Second-order bounds on the C4–C5 π bond order in 3-borylfuran

3-Borylfuran, C₄H₅BO, is the planar ring O–CH–C(BH₂)–CH–CH, numbered 1 to 5 in that order, with B6 on C3. The ring atoms lie on a circle in the yz plane, with z pointing from its centre to O1 and numbers increasing from +z towards +y, and outside bonds are radial (120° angles within substituents). It has O1–C2 = 1.33, C2–C3 = 1.39, C3–C4 = 1.45, C4–C5 = 1.37, C5–O1 = 1.35, C3–B6 = 1.53, C–H = 1.09 and B–H = 1.19 Å. Ĥ is the Coulomb Hamiltonian of 6 π electrons (36 more are frozen) in 6 orbitals: π₁² π₂² π₃² of Hartree–Fock (RHF) in cc-pVDZ, and the 3 virtual π combinations closest to the STO-3G space. Its rounded integrals define a finite-basis problem, not the continuum one. Energies are in Eh, with totals counted from E(RHF) = −253.901 Eh. The Fock levels are π₁ −0.649 (64% on O1), π₂ −0.397 (36% on C3), π₃ −0.325 (37% on C5), π₄ 0.171 (58% on B6), π₅ 0.270 (41% on C5) and π₆ 0.405 (40% on C3). Percentages are uncertified weights of orbitals on atoms and, below, of vectors in excitations i → a of the RHF determinant (only the largest are listed).

ψ is the lowest of 175 ¹A′ states (in Cs), and A is the C4–C5 π bond order, ½(u†v + v†u) summed over spin, for their atomic p_x orbitals u and v. Operators are projected on these states. Atomic orbitals are the valence STO-3G functions, projected on the active orbitals and Löwdin-orthogonalized. Enclose ⟨A⟩ in ψ with a width quadratic in the error of the trial states φ: configuration interaction truncated by excitation rank. A sharp floor under the second level may be used. Bounds are rounded outwards. Widths are taken from the printed bounds; other table entries, intermediate steps and diagnostics use unrounded values.

As exceptions, shares of the width and ratios quoted in the text come from the printed numbers. The bound s on the sine of φ's angle to ψ is rounded up.

The one-electron matrix of A has the rounded eigenvalues −0.5, 0 (×4), 0.5. Filling the unrounded ones from either end with 3 pairs gives A₋ = −1 ≤ A ≤ A₊ = 1. The second ¹A′ level (59% π₃ → π₄), rounded down, is β = 0.233. A verified Cholesky factorization of Ĥ − β plus a rank-one term proves that only ψ lies below it (this step needs the whole matrix, and is not timed below). Let E and a be the means in φ, r = (Ĥ − E)φ, σ = ‖r‖ and f = (A − a)φ. By Temple and Eckart, the sine of φ's angle to ψ is at most s = σ/√(σ² + (β − E)²).

For x ⊥ φ, subtracting [Ĥ, |x⟩⟨φ| − |φ⟩⟨x|] from A leaves ⟨A⟩ unchanged since ψ is an eigenstate (the hypervirial theorem). In φ, the mean becomes a′ = a − 2⟨r, x⟩ and the spread ρ = ‖f − Kx‖, where K is Ĥ − E projected off φ. Splitting ψ along and across φ then puts ⟨A⟩ between a′ ∓ 2sρ + s²(A∓ − a′ ∓ 2σ‖x‖), and solving Kx ≈ f removes the term linear in s.

CISDTQ has E = −0.0483 and σ = 0.001874, so s = 0.001874/√(0.001874² + 0.2813²) ≈ 0.00667. It has a = 0.7997926, ‖f‖ = 0.3982 and ⟨r, f⟩ = 1.51×10⁻⁷. On f, K has mean 0.69968 and root mean square 0.74042, so the best multiple is x = (0.69968/0.74042²) f = 1.28 f, with ρ = 0.3982×√(1 − (0.69968/0.74042)²) ≈ 0.130. With x minimizing ρ among m vectors f, Kf, …:
m | ms | ρ | ‖x‖ | a′ | 2sρ | lower | upper
0 | – | 0.398 | 0 | 0.7997926 | 0.00531 | 0.794 | 0.806
1 | 0.4 | 0.130 | 0.508 | 0.7997922 | 0.00174 | 0.7979 | 0.8016
2 | 1 | 0.0690 | 0.631 | 0.7997791 | 0.000919 | 0.7987 | 0.8008
4 | 2 | 0.0220 | 0.727 | 0.7997844 | 0.000293 | 0.79941 | 0.80009
8 | 3 | 0.00281 | 0.747 | 0.7997892 | 3.74×10⁻⁵ | 0.79967 | 0.79984
16 | 4 | 2.36×10⁻⁵ | 0.747 | 0.7997896 | 3.15×10⁻⁷ | 0.799709 | 0.799799

At m = 16 the bounds are 0.7997896 − 3.15×10⁻⁷ − 4.44×10⁻⁵×(1.800 + 0.0028) and 0.7997896 + 3.15×10⁻⁷ + 4.44×10⁻⁵×(0.200 + 0.0028). The two terms in ρ are then 0.70% of the width, against 88% at m = 0. The last x is 33% π₂ → π₅, 13% π₃ → π₆ and 12% π₃ → π₄, and its largest contributions to a′ − a are −2.1×10⁻⁶ (π₁² π₂ π₃² → π₄ π₅² π₆²), −4.2×10⁻⁷ (π₁² π₂² π₃² → π₄² π₅² π₆²) and −2.4×10⁻⁷ (π₁² π₂ π₃² → π₄² π₅ π₆²).

Diagonalization gives 0.799789, from which these errors are counted. Each row uses the first m within 15% of its best width (before clipping to A's range), and the last column divides its width by 0.0473, the distance from RHF's 0.8471 to the uncertified true 0.7998 (A₋ or A₊ marks a bound no better than that):
φ | dimension | σ | s | error of a | of the last a′ | width at m = 0 | m used | lower | upper | relative width
RHF | 1 | 0.202 | 0.655 | 0.047 | 0.053 | 1.3 | 2 | −0.2 | A₊ | 25
CISD | 55 | 0.0461 | 0.163 | 0.0041 | 0.0014 | 0.32 | 8 | 0.750 | 0.810 | 1.3
CISDT | 120 | 0.0424 | 0.150 | 0.0032 | 0.0012 | 0.29 | 8 | 0.758 | 0.808 | 1.1
CISDTQ | 165 | 0.00187 | 0.00667 | 3.8×10⁻⁶ | 7.5×10⁻⁷ | 0.012 | 16 | 0.799709 | 0.799799 | 0.0019

From CISD to CISDTQ, s falls 24-fold, the plain width 27-fold and the corrected one 670-fold. The RHF value, 0.8470998, is first excluded by CISD, and CISDTQ proves that correlation in this space lowers ⟨A⟩ by 0.047300 to 0.047391. Of the uncertified shift, −0.0473, changes of occupation (chiefly π₂ −0.039, π₃ −0.069, π₄ +0.034, π₅ +0.059 and π₆ +0.027) supply −0.0443. The other −0.0030 is off-diagonal, A_pq times the density matrix, with its largest terms from π₅–π₆ (2×0.193×(−0.0107) ≈ −0.0041), π₂–π₅ (2×0.129×0.0112 ≈ 0.0029) and π₁–π₂ (2×0.125×(−0.0106) ≈ −0.0027).